Certifying the spin gap of an acyclic C₁₂H₁₄ dianion in the Hubbard model

The neutral parent is C₁₂H₁₄, with the SMILES [CH2]C=C(C=C)C=CC(=C)C([CH2])=C. Its 12 carbons, numbered in that order, have one π orbital each, and the 11 bonds are 1–2–3–4–5, 6–7–8–9, 10–11, 3–6, 8–10 and 10–12. The Hamiltonian is H = −t Σ hᵢⱼ + U Σ nᵢ↑nᵢ↓, where hᵢⱼ = Σσ (c†ᵢσ cⱼσ + h.c.) hops along a bond. Here t = 1 and U = 1, so energies are in units of t.

For 14 π electrons in this finite lattice model, E(S) is the lowest energy with total spin S. Which spin lies lowest, and by how much?

Bounds are rounded outwards (lower ones down, upper ones up). Gaps and percentages come from the rounded numbers.

The Hückel levels are ±2.136, ±1.902, ±1.176, ±1, ±0.662 and 0 (twice), so 14 free electrons close a shell below a gap of 0.662. The table has the first four of the six possible spins.

S | multiplets | free electrons | E(S) ≤ (Lanczos vector)
0 | 169,884 | −13.75 | −9.811
1 | 283,140 | −13.09 | −9.348
2 | 141,570 | −12.09 | −8.547
3 | 30,030 | −10.25 | −7.104

The trial states suggest Δ = E(1) − E(0) ≈ 0.463, but a positive lower bound on Δ needs a lower bound on E(1) above −9.811. We minimize ⟨H⟩ over moments for which ⟨A†B⟩ is a positive semidefinite matrix, and verify the dual solution in interval arithmetic. The sector enters as ⟨A†Z⟩ = 0 for Z = Σnᵢ − 14 and the total Sᶻ − S and S⁺, which annihilate a multiplet's top state. Moments are averaged over the four permutations of the atoms that preserve H. Rung 0 draws A and B from 1, cᵢσ, nᵢ, nᵢ↑nᵢ↓, cᵢ↑cᵢ↓ and the spins Sᵢ, and each later rung adds a family, all together with adjoints, spin-rotated images and i ↔ j.

rung | added | moments | seconds | E(0) ≥ | E(1) ≥ | Δ ≥ | Δ ≤
0 | – | 295 and 538 | 0.5 | −11.752 | −11.090 | −1.279 | 2.404
1 | nᵢ↓cᵢ↑ on the 12 atoms | 412 and 772 | 0.8 | −9.970 | −9.584 | 0.227 | 0.622
2 | Sᶻᵢcⱼ↑ + S⁻ᵢcⱼ↓ on the 11 bonds | 773 and 1520 | 3.0 | −9.875 | −9.451 | 0.360 | 0.527
3 | Sᶻᵢcₖ↑ + S⁻ᵢcₖ↓ on the 13 pairs i, k two bonds apart | 1419 and 2947 | 20 | −9.846 | −9.414 | 0.397 | 0.498
4 | nᵢcⱼ↑ on the 11 bonds | 2147 and 4442 | 53 | −9.836 | −9.392 | 0.419 | 0.488

Rung 1 is the first to prove Δ > 0, and the last bracket is 15% as wide as the expected gap. For the other spins, rung 1 without the condition on S⁺ gives E(S) ≥ −8.764 for all S ≥ 2. So the ground state is a singlet, and these bounds put every other spin at least 0.419 higher. The differences of each rung's two lower bounds, 0.386, 0.424, 0.432 and 0.444 from rung 1 on, are only estimates. At rung 2, a rotation-invariant mixture with only ⟨S²⟩ ≥ 2 has 773 moments and gives E(1) ≥ −9.875, a loss of 0.424. Keeping Sᶻ = 1 but dropping the condition on S⁺ gives −9.451, with no loss at these digits.

Some uncertified moments at rung 4, beside the symmetry-averaged trial states', are:

moment | S = 0, optimum | S = 0, trial | S = 1, optimum | S = 1, trial
⟨Sᶻ₁⟩ | 0.000 | 0.000 | 0.052 | 0.031
⟨Sᶻ₂⟩ | 0.000 | 0.000 | 0.014 | 0.009
⟨Sᶻ₃⟩ | 0.000 | 0.000 | 0.019 | 0.004
⟨Sᶻ₆⟩ | 0.000 | 0.000 | 0.094 | 0.093
⟨Sᶻ₇⟩ | 0.000 | 0.000 | 0.024 | −0.004
⟨Sᶻ₈⟩ | 0.000 | 0.000 | 0.044 | 0.048
⟨Sᶻ₉⟩ | 0.000 | 0.000 | 0.196 | 0.191
⟨Sᶻ₁₀⟩ | 0.000 | 0.000 | −0.006 | −0.014
⟨h₁₂⟩ | 1.653 | 1.661 | 1.551 | 1.579
⟨h₂₃⟩ | 0.958 | 0.950 | 1.012 | 1.005
⟨h₃₆⟩ | 1.110 | 1.113 | 0.984 | 0.965
⟨h₆₇⟩ | 1.388 | 1.399 | 1.285 | 1.325
⟨h₇₈⟩ | 0.981 | 0.968 | 1.033 | 1.019
⟨h₈₉⟩ | 1.510 | 1.531 | 1.195 | 1.183
⟨h₈,₁₀⟩ | 0.701 | 0.691 | 0.835 | 0.844
⟨h₁₀,₁₁⟩ | 1.296 | 1.299 | 1.199 | 1.192
electrons per orbital at 0.000 | 1.960 | 1.976 | 1.487 | 1.488
electrons per orbital at 0.662 | 0.072 | 0.042 | 0.946 | 1.002
electrons per orbital at 1.000 | 0.028 | 0.028 | 0.051 | 0.030
electrons per orbital at 1.176 | 0.029 | 0.027 | 0.070 | 0.032

For other values of U the first rungs give these lower bounds on Δ.

U | E(0) ≤ | E(1) ≤ | difference | rung 1 | rung 2
2 | −6.306 | −5.993 | 0.313 | −0.299 | 0.063
4 | −0.306 | −0.177 | 0.129 | −1.101 | −0.333
8 | 9.531 | 9.541 | 0.010 | −1.846 | −0.642
16 | 26.705 | 26.686 | −0.019 | −2.260 | −0.799